H₄³⁺ as an irregular planar cluster, lowest π state: a lower bound from the local energy, built term by term

An electron moves around these fixed nuclei, with positions (x, y, z) in bohr:
  1: charge 1 at (−3, −1.1, 0)
  2: charge 1 at (0.7, −1.2, 0)
  3: charge 1 at (3.9, 0.3, 0)
  4: charge 1 at (−1.6, 2.1, 0)
E is the lowest level that is odd in z. In atomic units, without the constant repulsion between the nuclei, H = −∇²/2 + V, where V is the sum over the nuclei of −(charge)/(distance from the nucleus). The lowest such state is χ = z times a positive function, as it has no nodes beyond those that its symmetry forces. Since ∇²χ = 0, ∇²(χf) = χΔf, where Δf = ∇²f + 2∇χ·∇f/χ.
A variational calculation with many Gaussians gives E ≈ −0.8170 (computed). The task is to prove a lower bound without a basis set.

Terms that are alike share a coefficient, and are written as sums:
  Σ is over all the nuclei
  Σ_A is over nucleus 1
  Σ_B is over nucleus 2
  Σ_C is over nucleus 3
  Σ_D is over nucleus 4
  Σ_K is over the pair (1, 4), 3.5 apart
  Σ_L is over the pair (2, 3), 3.5 apart
  Σ_M is over the pair (1, 2), 3.7 apart
  Σ_N is over the pair (2, 4), 4.0 apart
  Σ_T is over the triple (1, 2, 4)
Inside a sum, a, b and d are the electron's distances from the first, second and third nucleus. So |∇a| = 1 and Δa = 4/a, and c = ∇a·∇b is the cosine of the angle between the directions to the two nuclei. Also r² = x² + y² + z².

The local energy of φ = χ exp(−S) is
  W = Hφ/φ = V + ΔS/2 − |∇S|²/2.
For any state ψ of this symmetry, integration by parts gives ⟨ψ|H − W|ψ⟩ = ∫|∇ψ − ψ∇φ/φ|²/2 ≥ 0, so E ≥ inf W (Barta's inequality). Here S must be finite inside the region. It may have cusps, but no kink across a surface, which would add a delta function to W. W is concave in the coefficients of S, so optimizing them is a convex problem with one constraint for each configuration, and only a few constraints are active. Adding a multiple of f to S changes W at the rate Δf/2 − ∇S·∇f. It can raise the best bound by at most its coefficient times the sum of these rates, weighted by the active constraints' Lagrange multipliers. Limits are for ε → 0⁺. Where W diverges, the constraint is that its leading coefficient is not negative, and the rates are those of that coefficient. The rates use the printed coefficients. Multipliers and optimized values are only computed. The multipliers add up to 1, apart from those where W diverges, and negligible ones are left out. “Proved” means that W ≥ the bound was verified for all configurations by interval arithmetic on boxes, with 1/r as a coordinate far away, and with each pole bounded through its coefficient. Proved bounds are rounded down, and the gaps and their percentages come from the bounds and E as printed.

Start with S = α Σ_A(a) + β Σ_B(a) + γ Σ_C(a) + δ Σ_D(a), a product of orbitals on all the nuclei. W's poles at the nuclei must not be negative, so α ≥ 1/2, β ≥ 1/2, γ ≥ 1/2 and δ ≥ 1/2. But far away all the ∇a are parallel, so |∇S|² tends to at least 4, and the best bound is only −2. S needs each cusp only near its own nucleus.

Each new term comes from a scan of simple ones, with additive constants sized from the variational calculation. Every candidate in turn is added, with all the coefficients roughly optimized, and one is picked by how close its bound comes to the computed E, with a penalty for a long formula. The other candidates shown are sampled afterwards, favouring those that gain, but leaving out any that beat it or nearly tie. Pairs of the candidates shown are tried too, though some may be skipped. A pair is kept only if it looks clearly better than those tried that include the term picked and have no tiny coefficient. The search also tries dropping a term that it added earlier, or changing any additive constant in it. These tries are reported only when they are adopted.

Round 1. About 300 candidates are tried for a term ηf, including these:
  f = Σ_D(ln(3 + a)), Δf = Σ_D(4/(a(3 + a)) − 1/(3 + a)²).
  f = Σ_A(ln(20 + a²)), Δf = Σ_A(10/(20 + a²) − 4a²/(20 + a²)²).
  f = Σ_C(ln(1 + a)), Δf = Σ_C(4/(a(1 + a)) − 1/(1 + a)²).
  f = ln(Σ(exp(−0.4a))), for which, with m for the sum, ∇m = Σ((−0.4 exp(−0.4a))∇a), Δm = Σ((0.16 − 1.6/a) exp(−0.4a)) and Δf = Δm/m − |∇m|²/m².
  f = Σ_K(1/(a + b)), Δf = Σ_K(−4/(a(a + b)²) − 4/(b(a + b)²) + 4(1 + c)/(a + b)³).
  f = x²y²/(2 + r²)³, Δf = 2x²/(2 + r²)³ + 2y²/(2 + r²)³ − 78x²y²/(2 + r²)⁴ + 48r²x²y²/(2 + r²)⁵.
  f = Σ_L(a/(a + b)), Δf = Σ_L(4/(a(a + b)) − 2(3 + c)/(a + b)² − 4a/(b(a + b)²) + 4a(1 + c)/(a + b)³).
With all the coefficients optimized again:
  f | best η | bound
  Σ_D(ln(3 + a)) | 0.98 | −1.619
  Σ_A(ln(20 + a²)) | no gain (meaning under about 1% of what is left to gain)
  Σ_C(ln(1 + a)) | 0.072 | −1.909
  ln(Σ(exp(−0.4a))) | −1.7 | −0.837
  Σ_K(1/(a + b)) | −1.8 | −1.727
  x²y²/(2 + r²)³ | no gain
  Σ_L(a/(a + b)) | no gain
Keep ln(Σ(exp(−0.4a))), so that S = α Σ_A(a) + β Σ_B(a) + γ Σ_C(a) + δ Σ_D(a) + η ln(Σ(exp(−0.4a))).
With η = −1.68, δ = 0.1, γ = 0.05, β = 0.159 and α = 0.09, E ≥ −0.8377 is proved, which leaves a gap of 0.021 to the computed E.
At the optimum, the active constraints are:
  (1) (0.28, −0.38, 2.35), 2.5 from nucleus 2: multiplier 0.78
  (2) (−2.7, 2.9, 0), 1.4 from nucleus 4: multiplier 0.09
  (3) (1.6, −2.7, 0), 1.7 from nucleus 2: multiplier 0.07
  (4) (−4.1, −1, 0), 1.1 from nucleus 1: multiplier 0.06

Round 2. About 250 candidates are tried for a term ζf, including these:
  f = Σ_B(ln(2 + a²)), Δf = Σ_B(10/(2 + a²) − 4a²/(2 + a²)²).
  f = Σ_B(ln(20 + a²)), Δf = Σ_B(10/(20 + a²) − 4a²/(20 + a²)²).
  f = Σ_M(ln(a + b)), Δf = Σ_M(4/(a(a + b)) + 4/(b(a + b)) − 2(1 + c)/(a + b)²).
  f = 1/Σ(a), for which, with m for the sum, ∇m = Σ((1)∇a), Δm = Σ(4/a) and Δf = 2|∇m|²/m³ − Δm/m².
  f = Σ_M(1/(a + b)), Δf = Σ_M(−4/(a(a + b)²) − 4/(b(a + b)²) + 4(1 + c)/(a + b)³).
  f = √(20 + r²), Δf = 5/√(20 + r²) − r²/((20 + r²)√(20 + r²)).
With all the coefficients optimized again:
  f | rates at (1), (2), (3), (4) | weighted sum | best ζ | bound
  Σ_B(ln(2 + a²)) | −0.0031, −0.24, 0.13, −0.25 | −0.030 | −0.11 | −0.8348
  Σ_B(ln(20 + a²)) | 0.038, −0.14, 0.069, −0.13 | 0.014 | 0.32 | −0.8339
  Σ_M(ln(a + b)) | −0.021, −0.11, −0.039, −0.0086 | −0.030 | −0.19 | −0.8317
  1/Σ(a) | 0.0013, 0.0050, 0.0039, 0.0044 | 0.0020 | 3.9 | −0.8306
  Σ_M(1/(a + b)) | 0.0083, 0.013, 0.012, 0.011 | 0.0091 | 0.47 | −0.8329
  √(20 + r²) | 0.11, −0.27, −0.088, −0.31 | 0.037 | 0.40 | −0.8292
Keep √(20 + r²), so that S = α Σ_A(a) + β Σ_B(a) + γ Σ_C(a) + δ Σ_D(a) + η ln(Σ(exp(−0.4a))) + ζ√(20 + r²).
With ζ = 0.4, η = −2.25, δ = −0.027, γ = −0.07, β = 0.015 and α = −0.023, E ≥ −0.8296 is proved, which leaves a gap of 0.013.
At the optimum, the active constraints are:
  (1) (0, 0, 2.9), 3.2 from nucleus 2: multiplier 0.3
  (2) (1.9, −2.9, 0), 2.1 from nucleus 2: multiplier 0.27
  (3) (−3.9, 1.4, 0), 2.4 from nucleus 4: multiplier 0.21
  (4) (−1.3, 0.1, 1), 2.3 from nuclei 1 and 4: multiplier 0.12
  (5) (1, 0.5, 0), 1.7 from nucleus 2: multiplier 0.1

Round 3. About 240 candidates are tried for a term κf, including these:
  f = Σ_T(1/(a + b + d)).
  f = Σ_L(b/(3 + a)), Δf = Σ_L(4/(b(3 + a)) − 4b/(a(3 + a)²) − 2c/(3 + a)² + 2b/(3 + a)³).
  f = ln(Σ_A(exp(−a)) + 0.5 Σ_B(exp(−a)) + Σ_C(exp(−a)) + Σ_D(exp(−a))).
  f = Σ_L(ln(20 + (a − b)²)), Δf = Σ_L(8(a − b)/(a(20 + (a − b)²)) − 8(a − b)/(b(20 + (a − b)²)) + 4(1 − c)/(20 + (a − b)²) + 8(a − b)²(c − 1)/(20 + (a − b)²)²).
  f = ln(Σ_A(exp(−a)) + Σ_B(exp(−a)) + 2 Σ_C(exp(−a)) + Σ_D(exp(−a))).
  f = z²/(20 + r²)², Δf = 6/(20 + r²)² − 36z²/(20 + r²)³ + 24r²z²/(20 + r²)⁴.
With all the coefficients optimized again:
  f | rates at (1), (2), (3), (4), (5) | weighted sum | best κ | bound
  Σ_T(1/(a + b + d)) | 0.0071, 0.0083, 0.0071, −0.035, −0.012 | 0.00046 | no gain
  Σ_L(b/(3 + a)) | 0.014, 0.025, −0.014, −0.047, 0.13 | 0.015 | 0.18 | −0.8280
  ln(Σ_A(exp(−a)) + 0.5 Σ_B(exp(−a)) + Σ_C(exp(−a)) + Σ_D(exp(−a))) | 0.32, 0.12, 0.084, −0.32, −0.29 | 0.079 | 0.079 | −0.8263
  Σ_L(ln(20 + (a − b)²)) | 0.036, 0.047, −0.016, −0.055, 0.11 | 0.025 | 0.12 | −0.8269
  ln(Σ_A(exp(−a)) + Σ_B(exp(−a)) + 2 Σ_C(exp(−a)) + Σ_D(exp(−a))) | 0.31, 0.095, 0.093, −0.26, −0.38 | 0.069 | 0.098 | −0.8256
  z²/(20 + r²)² | −0.0040, 0.0029, 0.0022, 0.0030, 0.0066 | 0.0011 | 0.41 | −0.8290
Keep ln(Σ_A(exp(−a)) + Σ_B(exp(−a)) + 2 Σ_C(exp(−a)) + Σ_D(exp(−a))), so that S = α Σ_A(a) + β Σ_B(a) + γ Σ_C(a) + δ Σ_D(a) + η ln(Σ(exp(−0.4a))) + ζ√(20 + r²) + κ ln(Σ_A(exp(−a)) + Σ_B(exp(−a)) + 2 Σ_C(exp(−a)) + Σ_D(exp(−a))).
With κ = 0.1, ζ = 0.46, η = −2.69, δ = −0.06, γ = −0.105, β = −0.005 and α = −0.0635, E ≥ −0.8259 is proved, which leaves a gap of 0.0089.
At the optimum, the active constraints are:
  (1) (1, −2.4, 2.3), 2.6 from nucleus 2: multiplier 0.54
  (2) (−2.1, 1.1, 1.3), 1.7 from nucleus 4: multiplier 0.24
  (3) (0.8, −0.9, 2), 2.0 from nucleus 2: multiplier 0.08
  (4) (1.2, 0.4, 0), 1.7 from nucleus 2: multiplier 0.07
  (5) (−1.9, 0.2, 0), 1.7 from nucleus 1: multiplier 0.04
  (6) (−1.7, 2.9, 3.6), 3.7 from nucleus 4: multiplier 0.03

Round 4. About 240 candidates are tried for a term νf, including these:
  f = Σ_L((a − b)²), Δf = Σ_L(20 − 8a/b − 8b/a − 4c).
  f = Σ_C(1/(2 + a²)), Δf = Σ_C(8a²/(2 + a²)³ − 10/(2 + a²)²).
  f = y/(20 + r²), Δf = 8r²y/(20 + r²)³ − 14y/(20 + r²)².
  f = Σ_B(√(2 + a²)), Δf = Σ_B(5/√(2 + a²) − a²/((2 + a²)√(2 + a²))).
  f = x/√(20 + r²), Δf = 3r²x/((20 + r²)²√(20 + r²)) − 7x/((20 + r²)√(20 + r²)).
  f = Σ_K(1/(a² + b²)), Δf = Σ_K(−20/(a² + b²)² + 8a²/(a² + b²)³ + 8b²/(a² + b²)³ + 16abc/(a² + b²)³).
  f = Σ_N(ab/(10 + a + b)), Δf = Σ_N(4a/(b(10 + a + b)) + 4b/(a(10 + a + b)) + 2c/(10 + a + b) − 2a(3 + c)/(10 + a + b)² − 2b(3 + c)/(10 + a + b)² + 4ab(1 + c)/(10 + a + b)³).
With all the coefficients optimized again:
  f | rates at (1), (2), (3), (4), (5), (6) | weighted sum | best ν | bound
  Σ_L((a − b)²) | 0.84, −0.24, 1.1, 3.0, −1.5, 0.58 | 0.65 | 0.0051 | −0.8234
  Σ_C(1/(2 + a²)) | 0.0069, 0.0027, 0.0023, −0.039, 0.00087, 0.0034 | 0.0020 | no gain
  y/(20 + r²) | 0.015, −0.011, 0.0088, −0.021, −0.0054, −0.0048 | 0.0043 | 0.13 | −0.8253
  Σ_B(√(2 + a²)) | −0.082, 0.0021, 0.28, 0.69, 0.44, −0.59 | 0.027 | 0.044 | −0.8250
  x/√(20 + r²) | −0.037, 0.084, −0.046, −0.097, 0.089, 0.014 | −0.0063 | −0.065 | −0.8254
  Σ_K(1/(a² + b²)) | 0.0042, −0.035, 0.0041, 0.00034, −0.23, 0.0070 | −0.015 | −0.059 | −0.8253
  Σ_N(ab/(10 + a + b)) | −0.076, 0.15, 0.051, 0.17, 0.20, −0.17 | 0.014 | 0.045 | −0.8250
Keep Σ_L((a − b)²), so that S = α Σ_A(a) + β Σ_B(a) + γ Σ_C(a) + δ Σ_D(a) + η ln(Σ(exp(−0.4a))) + ζ√(20 + r²) + κ ln(Σ_A(exp(−a)) + Σ_B(exp(−a)) + 2 Σ_C(exp(−a)) + Σ_D(exp(−a))) + ν Σ_L((a − b)²).
With ν = 0.005, κ = 0.06, ζ = 0.4, η = −2.47, δ = −0.04, γ = −0.095, β = 0.024 and α = −0.0274, E ≥ −0.8235 is proved, which leaves a gap of 0.0065.
At the optimum, the active constraints with the largest multipliers are:
  (1) (1, −3.3, 0), 2.1 from nucleus 2: multiplier 0.33
  (2) (−1.6, 0.4, 1.2), 2.1 from nucleus 4: multiplier 0.26
  (3) (−0.9, 2.7, 3.3), 3.4 from nucleus 4: multiplier 0.17
  (4) (1.9, 1.7, 0), 2.4 from nucleus 3: multiplier 0.1

Round 5. About 240 candidates are tried for a term τf, including these:
  f = (x³ − 3xy²)/(5 + r²)², Δf = −44x³/(5 + r²)³ + 132xy²/(5 + r²)³ + 24r²x³/(5 + r²)⁴ − 72r²xy²/(5 + r²)⁴.
  f = Σ_N((a − b)³), Δf = Σ_N(−12a²/b + 48a + 12b²/a − 48b − 12ac + 12bc).
  f = y/√(5 + r²), Δf = 3r²y/((5 + r²)²√(5 + r²)) − 7y/((5 + r²)√(5 + r²)).
  f = Σ_N(ln(20 + (a − b)²)), Δf = Σ_N(8(a − b)/(a(20 + (a − b)²)) − 8(a − b)/(b(20 + (a − b)²)) + 4(1 − c)/(20 + (a − b)²) + 8(a − b)²(c − 1)/(20 + (a − b)²)²).
  f = Σ_K(ab/(a + b)), Δf = Σ_K(4a/(b(a + b)) + 4b/(a(a + b)) + 2c/(a + b) − 2a(3 + c)/(a + b)² − 2b(3 + c)/(a + b)² + 4ab(1 + c)/(a + b)³).
  f = Σ_K((a − b)²/(a + b)²), Δf = Σ_K(8(a − b)/(a(a + b)²) − 8(a − b)/(b(a + b)²) + 4(1 − c)/(a + b)² − 8(a − b)²/(a(a + b)³) − 8(a − b)²/(b(a + b)³) + 12(1 + c)(a − b)²/(a + b)⁴).
With all the coefficients optimized again:
  f | best τ | bound
  (x³ − 3xy²)/(5 + r²)² | 0.023 | −0.8225
  Σ_N((a − b)³) | 0.000019 | −0.8233
  y/√(5 + r²) | 0.040 | −0.8231
  Σ_N(ln(20 + (a − b)²)) | −0.042 | −0.8224
  Σ_K(ab/(a + b)) | −0.061 | −0.8220
  Σ_K((a − b)²/(a + b)²) | 0.038 | −0.8223
Keep Σ_K(ab/(a + b)), so that S = α Σ_A(a) + β Σ_B(a) + γ Σ_C(a) + δ Σ_D(a) + η ln(Σ(exp(−0.4a))) + ζ√(20 + r²) + κ ln(Σ_A(exp(−a)) + Σ_B(exp(−a)) + 2 Σ_C(exp(−a)) + Σ_D(exp(−a))) + ν Σ_L((a − b)²) + τ Σ_K(ab/(a + b)).
With τ = −0.06, ν = 0.0045, κ = 0.06, ζ = 0.42, η = −2.52, δ = −0.034, γ = −0.0985, β = 0.017 and α = −0.0304, E ≥ −0.8222 is proved, which leaves a gap of 0.0052.
At the optimum, the active constraints are:
  (1) (0.7, −3.6, 0), 2.4 from nucleus 2: multiplier 0.42
  (2) (−1.8, 1.2, 1.9), 2.1 from nucleus 4: multiplier 0.27
  (3) (1.5, 1.4, 0), 2.6 from nucleus 3: multiplier 0.15
  (4) (−1.2, −0.1, 0.4), 2.1 from nucleus 1: multiplier 0.1
  (5) (−1.2, 2.1, 3.4), 3.4 from nucleus 4: multiplier 0.06
  (6) (ε − 1.6, 2.1, 0), on nucleus 4: εW → 2δ − 0.517η − 1.9κ + 2τ − 1 (to three digits), multiplier 0.0083

Round 6. About 230 candidates are tried for a term ξf, including these:
  f = z²/(20 + r²)².
  f = Σ_K(1/(a² + b²)).
  f = ln(Σ_A(exp(−a)) + 0.5 Σ_B(exp(−a)) + Σ_C(exp(−a)) + Σ_D(exp(−a))).
  f = Σ_L(a/(a + b)).
  f = y/(20 + r²).
  f = Σ_M(1/(20 + ab)), Δf = Σ_M(−4a/(b(20 + ab)²) − 4b/(a(20 + ab)²) − 2c/(20 + ab)² + 2a²/(20 + ab)³ + 2b²/(20 + ab)³ + 4abc/(20 + ab)³).
With all the coefficients optimized again:
  f | rates at (1), (2), (3), (4), (5), (6) | weighted sum | best ξ | bound
  z²/(20 + r²)² | 0.0027, −0.00055, 0.0051, 0.0059, −0.0013, 0 | 0.0023 | 0.73 | −0.82134
  Σ_K(1/(a² + b²)) | 0.0043, 0.00057, 0.0023, −0.080, 0.0078, 0 | −0.0052 | −0.037 | −0.82195
  ln(Σ_A(exp(−a)) + 0.5 Σ_B(exp(−a)) + Σ_C(exp(−a)) + Σ_D(exp(−a))) | 0.24, −0.13, −0.11, −0.45, 0.37, −1.9 | 0.011 | 0.013 | −0.82193
  Σ_L(a/(a + b)) | −0.011, −0.0052, −0.062, 0.048, −0.012, 0 | −0.011 | −0.098 | −0.82126
  y/(20 + r²) | 0.023, −0.011, −0.030, 0.00043, −0.0071, 0 | 0.0018 | 0.14 | −0.82185
  Σ_M(1/(20 + ab)) | 0.0017, 0.00047, 0.00024, −0.0052, 0.0027, 0 | 0.00052 | 1.1 | −0.82168
Some of their pairs, including the one that looked best, as ξf + θg:
  f | g | best ξ, θ | bound
  Σ_L(a/(a + b)) | y/(20 + r²) | −0.092, 0.091 | −0.8212
  z²/(20 + r²)² | Σ_M(1/(20 + ab)) | 0.68, 0.75 | −0.8211
  z²/(20 + r²)² | ln(Σ_A(exp(−a)) + 0.5 Σ_B(exp(−a)) + Σ_C(exp(−a)) + Σ_D(exp(−a))) | 0.74, 0.020 | −0.8208
  ln(Σ_A(exp(−a)) + 0.5 Σ_B(exp(−a)) + Σ_C(exp(−a)) + Σ_D(exp(−a))) | y/(20 + r²) | 0.013, 0.25 | −0.8216
Keep z²/(20 + r²)² and ln(Σ_A(exp(−a)) + 0.5 Σ_B(exp(−a)) + Σ_C(exp(−a)) + Σ_D(exp(−a))), so that S = α Σ_A(a) + β Σ_B(a) + γ Σ_C(a) + δ Σ_D(a) + η ln(Σ(exp(−0.4a))) + ζ√(20 + r²) + κ ln(Σ_A(exp(−a)) + Σ_B(exp(−a)) + 2 Σ_C(exp(−a)) + Σ_D(exp(−a))) + ν Σ_L((a − b)²) + τ Σ_K(ab/(a + b)) + ξz²/(20 + r²)² + θ ln(Σ_A(exp(−a)) + 0.5 Σ_B(exp(−a)) + Σ_C(exp(−a)) + Σ_D(exp(−a))).
With θ = 0.02, ξ = 0.7, τ = −0.047, ν = 0.005, κ = 0.04, ζ = 0.44, η = −2.463, δ = −0.032, γ = −0.1056, β = 0.018 and α = −0.0298, E ≥ −0.821 is proved, which leaves a gap of 0.0040.

In all, S = −0.0298 Σ_A(a) + 0.018 Σ_B(a) − 0.1056 Σ_C(a) − 0.032 Σ_D(a) − 2.463 ln(Σ(exp(−0.4a))) + 0.44√(20 + r²) + 0.04 ln(Σ_A(exp(−a)) + Σ_B(exp(−a)) + 2 Σ_C(exp(−a)) + Σ_D(exp(−a))) + 0.005 Σ_L((a − b)²) − 0.047 Σ_K(ab/(a + b)) + 0.7z²/(20 + r²)² + 0.02 ln(Σ_A(exp(−a)) + 0.5 Σ_B(exp(−a)) + Σ_C(exp(−a)) + Σ_D(exp(−a)))
gives E ≥ −0.821. The gap is 0.49% of the binding energy, −E.